Stark shift of 2,3-dihydrobenzofuran at 2 kV/cm

Treat 2,3-dihydrobenzofuran (SMILES c1ccc2c(c1)CCO2), in one puckered conformation, as a rigid rotor with principal axes a, b and c, ignoring nuclear spin and any torsion or inversion (whose tunnelling can average away a component of a real dipole). Its calculated dipole (B3LYP/def2-SVPD) is 0.81 D along the a axis, 1.42 D along the b axis and 0.15 D along the c axis. With no angular momentum about the field, a state is a function of the field's direction n = (x, y, z) in the frame (a, b, c). In GHz, with its rounded rotational constants, a coupling of 0.5034 per D·kV/cm and L = −i n×∇ on the unit sphere,

H = 3.65 L_x² + 1.55 L_y² + 1.11 L_z² − 0.82x − 1.43y − 0.15z.

Bound its lowest eigenvalue E, and how well 2 kV/cm orients the dipole. All claims are about this model, not about experiment.

Bounds, including derived ones and any figure marked "at least", are rounded outwards (lower ones down, upper ones up), and the field term's minimum is rounded down. Gaps and percentages come from the printed bounds.

The field term alone gives E ≥ −1.65524. To use the kinetic energy, take Barta's bound E ≥ min Hψ/ψ with ψ = exp(k·n). The linear part of this local energy is (2.66k_x − 0.82)x + (4.76k_y − 1.43)y + (5.2k_z − 0.15)z, and the rest is −3.65(n×k)_x² − 1.55(n×k)_y² − 1.11(n×k)_z². Cancelling the linear part, with k ≈ (0.308, 0.3, 0.0288), proves E ≥ −0.480. The better choice k = (0.24, 0.26, 0.025) has

Hψ/ψ ≈ −0.1816x − 0.1924y − 0.02z − 0.076x² + 0.1385xy + 0.0186xz − 0.0662y² + 0.0475yz − 0.336z².

Add 0.339(x² + y² + z² − 1), which is zero, and complete the squares:

0.263(x + 0.2634y + 0.03536z − 0.3453)² + 0.2545(y + 0.08358z − 0.284)² + 0.0008728(z − 0.856)² − 0.3915.

Done in exact fractions, this gives E ≥ −0.392.

From above, k = (0.29, 0.29, 0.03) has |⟨n⟩| = coth 2|k| − 1/(2|k|) = 0.2625290, with |k| = 0.4112177, and energy (0.2625290/0.4112177)(1.33·0.29² + 2.38·0.29² + 2.6·0.03² − 0.82·0.29 − 1.43·0.29 − 0.15·0.03). Hence E ≤ −0.21875.

For a convergent ladder, keep the spherical harmonics up to J, and within the rest replace the field term by its minimum, about −1.65524. That lowers H and leaves only shell J + 1 coupled; higher shells lie above 1.11(J + 2)(J + 3) − 1.65524. At J = 0 the coupled levels solve E = −0.82²/[3(1.005 − E)] − 1.43²/[3(3.105 − E)] − 0.15²/[3(3.545 − E)], and the bound is the least of all these.

J | lower | Ritz (upper) | gap/|E| | time
0 | −0.37 | 0 | 168% | 6 ms
1 | −0.2203 | −0.2162 | 1.9% | 6 ms
2 | −0.219653 | −0.219641 | 0.0055% | 5 ms
3 | −0.21965170 | −0.21965168 | 9.1×10⁻⁶% | 6 ms

So the exponentials miss E by 78% from below and 0.41% from above, and the ladder passes them at J = 0 and J = 2. Second-order perturbation theory, −(0.82²/2.66 + 1.43²/4.76 + 0.15²/5.2)/3 = −0.22890, is too low by at least 0.0092. Harmonic libration about the field, with quanta 1.921 and 3.221, gives half their sum less 1.65524, or 0.9158, too high by at least 1.1. Taken alone, the dipole along a gives [−0.082401, −0.082400], the dipole along b gives [−0.14034, −0.14033] and the dipole along c gives [−0.0014421, −0.0014420]; their sum is too low by at least 0.0045.

E is concave in the field, and its slope against the relative field is −√(0.82² + 1.43² + 0.15²)⟨cos⟩, for the angle between dipole and field. At 1.98 and 2.02 kV/cm it is at least −0.215446 and −0.223895, against at most −0.219651 midway. So (−0.215446 + 0.219651)/0.01 ≤ √(0.82² + 1.43² + 0.15²)⟨cos⟩ ≤ (−0.219651 + 0.223895)/0.01, and for 2,3-dihydrobenzofuran ⟨cos⟩ lies in [0.2540, 0.2564]. The last Ritz state has ⟨n⟩ = (0.186, 0.187, 0.018), uncertified, for a dipole along (0.495, 0.864, 0.091). The next eigenvalue of this H, 2.66 above E without a field, lies in [2.641958, 2.641960] by the last row's matrices, which is 2.86160 to 2.86162 above it.

Gaps and ratios use the printed bounds unless stated. Intermediate decimals and uncertified values are each rounded from full precision, but the libration estimate uses the printed ones. The comparisons with E use the table's best bounds, which are tighter than the worked exponentials'.